Free energy of the hard-core lattice gas on the bilayer square lattice with two types of bond

The infinite bilayer square lattice has sites A and B in each cell (x,y). With a bare letter meaning cell 0, the bonds of type 1 are the translates of A–A(1,0), A–A(0,1), B–B(1,0) and B–B(0,1); those of type 2 are the translates of A–B. Each site holds n = 0 or 1 particles. The Boltzmann weight has a factor (1 − nᵢnⱼ) for each bond of type 1, (1/10)^(nᵢnⱼ) for each bond of type 2 and (1/2)^nᵢ for each site. Z sums these weights on a box of N sites with free boundaries. Bound p = lim (ln Z)/N, which is −βf per site.

Bounds are rounded outwards (lower ones down, upper ones up). Gaps and percentages come from the printed numbers, unless stated otherwise.

Label sublattices by x + y mod 2, and give the states 0, 1 independent probabilities (2/3, 1/3) on A₀ and B₁; (1, 0) on A₁ and B₀, which breaks no exclusion. By Gibbs–Bogoliubov, p is at least any state's entropy plus its mean log weight, here 0.3183 + (1/6) ln(1/2), so p ≥ 0.2027.

Order the sites by y, then x, then letter, and write the weight as a product of one factor W per site, which depends on that site and on a few earlier ones, its shield. Summing over the last site turns its W into a number R(shield), and so on backwards, so each site multiplies Z by between min R and max R. Moving a positive factor from some sites in one W to their translates in another leaves p unchanged, and can make R more even. Each site is numbered 0, and its shield 1, 2, … is the first k of its list, but always includes those before the semicolon, with which it interacts.
A: A(−1,0), A(0,−1); B(−1,0), A(1,−1), B(0,−1), B(1,−1), A(2,−1), B(2,−1), A(3,−1), A(−2,0), B(3,−1), B(−2,0), A(4,−1), A(−3,0)
B: A, B(−1,0), B(0,−1); B(1,−1), B(2,−1), A(1,−1), A(−1,0), A(2,−1), B(3,−1), B(−2,0), A(3,−1), A(−2,0), B(4,−1), B(−3,0)
States that break an exclusion within the shield cannot occur, and are left out.

With nothing moved, only the sites that interact with site 0 matter.
A: W = (1 − n₀n₁)(1 − n₀n₂) · (1/2)^n₀, so R(00) = 1 + 1/2 = 3/2, R(01) = R(10) = R(11) = 1.
B: W = (1 − n₀n₂)(1 − n₀n₃) · (1/10)^(n₀n₁) · (1/2)^n₀, so R(000) = 1 + 1/2 = 3/2, R(100) = 1 + 1/20 = 21/20, and otherwise R = 1.
Hence 1 × 1 ≤ e^(2p) ≤ 3/2 × 3/2, and 0.000 ≤ p ≤ 0.406.

At k = 2, move factors from 1 of A to 0 of A; 2 of A to 0 of A; 1 of B to 0 of A; 2 of B to 0 of B and 3 of B to 0 of B.
A: W = (1 − n₀n₁)(1 − n₀n₂) · (1/2)^n₀ · (6/7)^(2n₀ − n₁ − n₂) · (11/12)^n₀, so R(00) = 1 + 33/98 = 131/98, R(01) = R(10) = 7/6, R(11) = 49/36.
B: W = (1 − n₀n₂)(1 − n₀n₃) · (1/10)^(n₀n₁) · (1/2)^n₀ · (12/11)^n₁ · (8/9)^(2n₀ − n₂ − n₃), so R(000) = 1 + 0.395 = 1.395, R(001) = R(010) = 1.125, R(011) = 1.266, R(100) = 1.091 + 0.043 = 1.134, R(101) = R(110) = 1.227, R(111) = 1.381.
Hence, rounding outwards, 7/6 × 1.125 ≤ e^(2p) ≤ 49/36 × 1.396, and 0.135 ≤ p ≤ 0.321.

At k = 4, move factors from 1 of A to 0 of A; 2 of A to 0 of A; 1 of B to 0 of A; 2 of B to 0 of B; 3 of B to 0 of B and 1,2 of A to 0,4 of A.
A: With the exclusion already obeyed on 2–4, W = (1 − n₀n₁)(1 − n₀n₂) · (1/2)^n₀ · (7/9)^(2n₀ − n₁ − n₂) · (11/12)^n₀ · (11/9)^(n₀n₄ − n₁n₂), so R(0000) = R(0010) = 1 + 0.277 = 1.277, R(0001) = R(0011) = 1 + 0.339 = 1.339, R(1100) = R(1110) = 1.353, and otherwise R = 1.286.
B: With the exclusion already obeyed on 3–4, W = (1 − n₀n₂)(1 − n₀n₃) · (1/10)^(n₀n₁) · (1/2)^n₀ · (12/11)^n₁ · (8/9)^(2n₀ − n₂ − n₃), so R(0000) = R(0001) = 1 + 0.395 = 1.395, R(0010) = R(0100) = R(0101) = 1.125, R(0110) = 1.266, R(1000) = R(1001) = 1.091 + 0.043 = 1.134, R(1010) = R(1100) = R(1101) = 1.227, R(1110) = 1.381.
Hence, rounding outwards, 1.277 × 1.125 ≤ e^(2p) ≤ 1.353 × 1.396, and 0.181 ≤ p ≤ 0.318.

Next, arbitrary moved factors are optimized for each side separately, the lower one by a local search. The upper bound is then the Markov entropy decomposition, which replaces the entropy per site by that of a site given its shield. Gaps are relative to Δ ≈ 0.256, the midpoint of the best bounds.
k | shield states | p ≥ | p ≤ | gap/Δ | time
2 | 12 | 0.242 | 0.312 | 27% | 0.1 s
3 | 16 | 0.242 | 0.291 | 19% | 0.09 s
4 | 24 | 0.242 | 0.272 | 12% | 0.1 s
5 | 44 | 0.247 | 0.260 | 5.1% | 0.1 s
6 | 76 | 0.2516 | 0.2600 | 3.3% | 0.2 s
8 | 190 | 0.2516 | 0.2580 | 2.5% | 0.3 s
10 | 456 | 0.2536 | 0.2569 | 1.3% | 0.7 s
12 | 1,176 | 0.2548 | 0.2567 | 0.74% | 3 s
14 | 3,185 | 0.2551 | 0.2567 | 0.63% | 29 s

Adding B(0,−1) for A and B(2,−1) for B at k = 5 divides the gap by 2.3, while adding B(−1,0) for A at k = 3 removes 30% of it. The Bethe approximation, 0.2541, lies 0.39% of Δ below the best lower bound. At k = 10, the upper bound is 0.406 with nothing moved, 0.3120 with one-site factors, 0.2597 with pairs, 0.2570 with triples and 0.2569 with four-site factors, as with all factors. Leaving one site that doesn't interact with site 0 out of a k = 10 shield raises the unrounded upper bound by these shares of Δ: for A, B(−1,0) 5.1%, A(1,−1) 4.6%, B(0,−1) 4.0%, B(1,−1) 0.38%, A(2,−1) 0.22%, B(2,−1) 0.48%, A(3,−1) 0.19%, A(−2,0) 0.20%; for B, B(1,−1) 4.3%, B(2,−1) 0.20%, A(1,−1) 0.22%, A(−1,0) 0.37%, A(2,−1) 0.33%, B(3,−1) 0.19%, B(−2,0) 0.19%.

The local distribution that attains the k = 14 upper bound has, uncertified, ⟨nᵢnⱼ⟩ = 0.003 on type 2 and ⟨nᵢ⟩ = 0.161, against 0 and 0.167 in the product state. With the weight (1/2)^(nᵢ) changed to w^(nᵢ), w = 5/11 gives p ≤ 0.2416 and w = 11/20 gives p ≤ 0.2724. As p is convex in ln w, with slope ⟨nᵢ⟩, chords to p ≥ 0.2551 prove 0.141 ≤ ⟨nᵢ⟩ ≤ 0.182, averaged over sites.